Bounds on the magnetization of the Hubbard model with exchange on the two-leg ladder at n = 1

Spin-½ electrons move on an infinite one-dimensional lattice with sites A and B in each cell. Each cell's bonds, with the far end's cell offset in brackets, are of two types:
  α (legs): A–A(1), B–B(1)
  β (rungs): A–B
Each site has three bonds.

  H = Σ_bonds [−t T_ij + J S_i·S_j] + Σ_sites (U/2) q_i²,

with T_ij = Σ_σ (c†_iσ c_jσ + h.c.), q_i = n_i − 1 and S_i the spin at i. Here t = 1, J = 2 and U = 1. There is n = 1 electron per site. Let m be twice the total Sᶻ per site, and e(m) the lowest energy per site at that m. How large can m be in a ground state, with and without a field term −b m?

Bounds are rounded outwards (lower ones down, upper ones up), the lines' intercepts down and trial values Φ up; a tiny safety margin can shift even round values. Percentages come from the printed numbers, and the percentage of saturation is rounded up.

Lower bounds come from Anderson's argument. In a symmetry-averaged state equivalent terms have equal means, so one cell of H − 2bSᶻ has the same mean as any cluster operator h with the same total coefficient for each type of term. That mean is at least the lowest level of h over all particle numbers. All sites are equivalent. The coefficients are optimized on the sites A0 A1 B1 A2, and then on A0 B0 A1 B1 A2 B2 A3 B3, there with T_ij and S_i·S_j allowed on further pairs, in 8 s a point. Sites are named by position, so B1 is site B of cell 1. Upper bounds are from matrix-product states of bond dimension up to 56. The gap between the two is given relative to the energy 1.809 that the lowest trial state gains over uncorrelated sites, filled at random so as to minimize just the on-site terms. These have energy 0.

At m = 1/4, with sites numbered from 1 as listed, the coefficients on four sites, at b = 1.09, round to
  h = −2(T_12 + T_24)/2 − T_23 + 4(S_1·S_2 + S_2·S_4)/2 + 2 S_2·S_3 − 0.41(q_1² + q_4²)/2 + 1.62 q_2² − 0.21 q_3² − 0.8(Sᶻ_1 + Sᶻ_4)/2 − 3.16 Sᶻ_2 − 0.4 Sᶻ_3.
With 0, 1, 2, … electrons the lowest levels are about 1.00, −2.96, −4.472, −4.442, −4.476, −4.442, −4.472, −2.96, 1.00. The proved minimum gives e ≥ [−4.4765 + 1.09 × 0.5]/2 ≥ −1.966. A separate certificate, not shown, has less rounded coefficients, and its own minimum over all particle numbers gives −1.965.

At m = 3/4, the coefficients on four sites, at b = 4.61, round to
  h = −2(T_12 + T_24)/2 − T_23 + 4(S_1·S_2 + S_2·S_4)/2 + 2 S_2·S_3 − 0.07(q_1² + q_4²)/2 + 1.11 q_2² − 0.04 q_3² − 6.15(Sᶻ_1 + Sᶻ_4)/2 − 9.22 Sᶻ_2 − 3.07 Sᶻ_3.
The levels are about 1.00, −5.34, −6.40, −7.47, −7.722, −7.47, −6.40, −5.34, 1.00. The proved minimum gives e ≥ [−7.7216 + 4.61 × 1.5]/2 ≥ −0.404.

The table's other lower bounds, including all those on 8 sites, come from separate certificates that are not shown. Unless stated otherwise, what follows uses the better lower bound in each row. Full polarization is m = 1. Each certificate holds at every m, as a line of slope b below e(m).
m | lower bound, 4 sites | lower bound, 8 sites | upper bound | gap | the better bound's line
0 | −2.100 | −1.903 | −1.809 | 5.2% | −1.903
1/4 | −1.965 | −1.705 | −1.584 | 6.7% | −2.127 + 1.687m
1/3 | −1.860 | −1.544 | −1.451 | 5.1% | −2.222 + 2.034m
1/2 | −1.556 | −1.177 | −1.096 | 4.5% | −2.558 + 2.761m
2/3 | −0.788 | −0.651 | −0.603 | 2.7% | −2.924 + 3.409m
3/4 | −0.404 | −0.357 | −0.298 | 3.3% | −3.645 + 4.383m
The fully polarized state is a single product state, with e(1) = 0.75 exactly.

Without a field, no line may lie above a trial energy at the ground state's m. Here the state with m = 0 reaches −1.809, so m ≤ (−1.809 + 2.127)/1.687 ≤ 0.19. That is 19% of saturation at most. By convexity and spin reversal e(0) is the minimum, so full polarization costs at least 0.750 + 1.809 = 2.559 and at most 0.750 + 1.903 = 2.653 per site. To beat the state with m = 3/4, saturation needs b ≥ (0.750 + 0.298)/0.25 ≥ 4.192.

In a field, m minimizes e − bm. A line a + sm and a trial value Φ of e − bm then require a + (s − b)m ≤ Φ.
  At b = 1 the state with m = 1/4 reaches −1.834, so m ≤ (−1.834 + 2.222)/(2.034 − 1) ≤ 0.38.
  At b = 2 the state with m = 1/3 reaches −2.117, so m ≥ (−2.117 + 1.903)/(0 − 2) ≥ 0.10 and m ≤ (−2.117 + 2.924)/(3.409 − 2) ≤ 0.58.
  At b = 2.5 the state with m = 1/2 reaches −2.346, so m ≥ (−2.346 + 2.127)/(1.687 − 2.5) ≥ 0.26 and m ≤ (−2.346 + 2.924)/(3.409 − 2.5) ≤ 0.64.
  At b = 3.5 the state with m = 2/3 reaches −2.936, so m ≥ (−2.936 + 2.558)/(2.761 − 3.5) ≥ 0.51 and m ≤ (−2.936 + 3.645)/(4.383 − 3.5) ≤ 0.81.

Convexity also brackets the field that holds a given m between chords:
  m = 1/4: b ≥ (−1.705 + 1.809)/0.25 ≥ 0.41 and b ≤ (−1.096 + 1.705)/0.25 ≤ 2.44
  m = 1/3: b ≥ (−1.544 + 1.809)/(1/3) ≥ 0.79 and b ≤ (−1.096 + 1.544)/(1/6) ≤ 2.69
  m = 1/2: b ≥ (−1.177 + 1.451)/(1/6) ≥ 1.64 and b ≤ (−0.603 + 1.177)/(1/6) ≤ 3.45
  m = 2/3: b ≥ (−0.651 + 1.096)/(1/6) ≥ 2.67 and b ≤ (0.750 + 0.651)/(1/3) ≤ 4.21
  m = 3/4: b ≥ (−0.357 + 1.096)/0.25 ≥ 2.95 and b ≤ (0.750 + 0.357)/0.25 ≤ 4.43